O(3) quantum rotors on the tetragonal lattice

Each site of the infinite tetragonal lattice (square layers directly above one another) has a unit vector n with 3 components, whose squared angular momentum L² has levels l(l + 1). A site has 4 in-plane bonds and 2 interlayer bonds.
H = ½ Σ L_i² − 0.2 Σ_in-plane n_i·n_j − 0.4 Σ_interlayer n_i·n_j.
Bound the ground-state energy per site, e.

Bounds are rounded outwards (lower ones down, upper ones up). Gaps come from the printed bounds.

Write the coupling as −0.8n·γn, where the matrix γ has 1/8 on in-plane bonds and 1/4 on interlayer bonds. Then −1 ≤ γ ≤ 1, and dropping L² gives e ≥ −0.8. Next give each bond the share |γ_ij| of its ends' kinetic energy. Its ground state is rotation invariant, and there it is |γ_ij| times the pendulum L² − 1.6 cos θ, with cos θ = n_i·n_j, which is tridiagonal on the zonal harmonics C_l, since cos θ C_l = ((l + 1)C_(l+1) + l C_(l−1))/(2l + 1). Its off-diagonal entries are negative, so putting any positive numbers in place of the C_l bounds it by the least ratio of a row's value to its C_l. Successive ratios C_l/C_(l−1) = 0.236, 0.102, 0.0599, 1, 1, … give at least −0.3779. The shares add up to ½ per site, so e ≥ −0.189.

Completing a square gives L_i² ≥ div F_i − F_i² for any tangent field F_i. For a matrix B = b(γ), let F_i be the part of (Bn)_i tangent to the sphere, and s = n_i·(Bn)_i. Then L_i² ≥ 2(B_ii − s) + s² − (Bn)_i², and s² − 2s ≥ −1. What is left of H is a quadratic form in unit vectors, which its extreme eigenvalue bounds, so
e ≥ tr b − 1/2 − ½ max(b² + 1.6γ),
with the trace taken per site and the maximum over −1 ≤ γ ≤ 1. Closed walks, with steps u = 1/8 and v = 1/4, give tr γ² = 4u² + 2v² = 3/16, tr γ⁴ = 36u⁴ + 48u²v² + 6v⁴ = 81/1024 and tr γ⁶ = 400u⁶ + 1080u⁴v² + 360u²v⁴ + 20v⁶ = 735/16384, while tr γ = tr γ³ = tr γ⁵ = 0.
b = 1.294 − 0.618γ has tr b = 1.294 and b² + 1.6γ = 1.674436 + 0.000616γ + 0.381924γ² ≤ 2.057, so e ≥ −0.235.
b = 1.316 − 0.661γ − 0.273γ² has tr b ≈ 1.26481 and b² + 1.6γ = 1.731856 − 0.139752γ − 0.281615γ² + 0.360906γ³ + 0.074529γ⁴ ≤ 1.746, so e ≥ −0.109.
b = 1.299 − 0.616γ − 0.245γ² − 0.143γ³ has tr b ≈ 1.25306 and b² + 1.6γ = 1.687401 − 0.000368γ − 0.257054γ² − 0.069674γ³ + 0.236201γ⁴ + 0.07007γ⁵ + 0.020449γ⁶ ≤ 1.6875, so e ≥ −0.091.
The spherical model's b = √(1.6 − 1.6γ) has tr b ≥ 1.2288 by Gauss quadrature, so e ≥ −0.072, which is the spin-wave energy less 1/2.

From above, independent rotors with |ψ|² = exp(κ cos θ) have ⟨cos θ⟩ = m(κ) = coth κ − 1/κ and energy ¼κm − 0.8m². At κ = 0.7, m = 0.2261 and e ≤ −0.001. Let h = 1.6γn. The Jastrow state |ψ|² = exp(½β Σ n·h) has, by parts, the energy (¼β − ½)⟨n·h⟩. Take β = 0.89. Given the neighbours, n·h has the mean |h|m(β|h|). As m(x)/x falls, |h| ≤ 1.6, and ⟨h²⟩ ≥ 0.48 by Griffiths' inequality, ⟨n·h⟩ ≥ 0.3m(1.424) ≥ 0.1262, and e ≤ −0.035.

The table collects the lower bounds, by the degree of b. Gaps to −0.035 are relative to the best trial state's |e|, 0.035.
method | e ≥ | gap | seconds
single bonds | −0.189 | 440% | –
degree 1 | −0.235 | 571% | 0.004
degree 2 | −0.109 | 211% | 0.007
degree 3 | −0.091 | 160% | 0.01
degree 5 | −0.077 | 120% | 0.02
degree 8 | −0.073 | 109% | 0.05
square root | −0.072 | 106% | 0.1
So −0.072 ≤ e ≤ −0.035. Second-order perturbation theory gives −(2 × 0.04 + 0.16)/6 ≈ −0.040, which isn't excluded. Spin waves give −0.8 + 1.229 ≈ 0.43, above a trial state.
The structure factor S(k) averages to n² = 1 over the zone. For k ≠ 0, reflection positivity caps each component's susceptibility at 1/ε, with ε = 1.6(1 − γ(k)), and its double commutator with H is 2/3. So S(k) ≤ ½√(6/ε), whose average is at most ½√6 × 0.893. That is 1.10, which doesn't prove long-range order.

With the coupling scaled, and the better lower bound's gap relative to the size of the upper bound:
factor | e ≥ (bonds) | e ≥ (square root) | e ≤ | state | gap
1/8 | −0.00334 | −0.00094 | −0.00062 | Jastrow | 52%
1/4 | −0.01323 | −0.00377 | −0.00247 | Jastrow | 53%
1/2 | −0.0517 | −0.0153 | −0.0096 | Jastrow | 59%
2 | −0.607 | −0.363 | −0.221 | product | 64%
4 | −1.674 | −1.243 | −1.061 | product | 17%
16 | −9.488 | −8.385 | −8.122 | product | 3.2%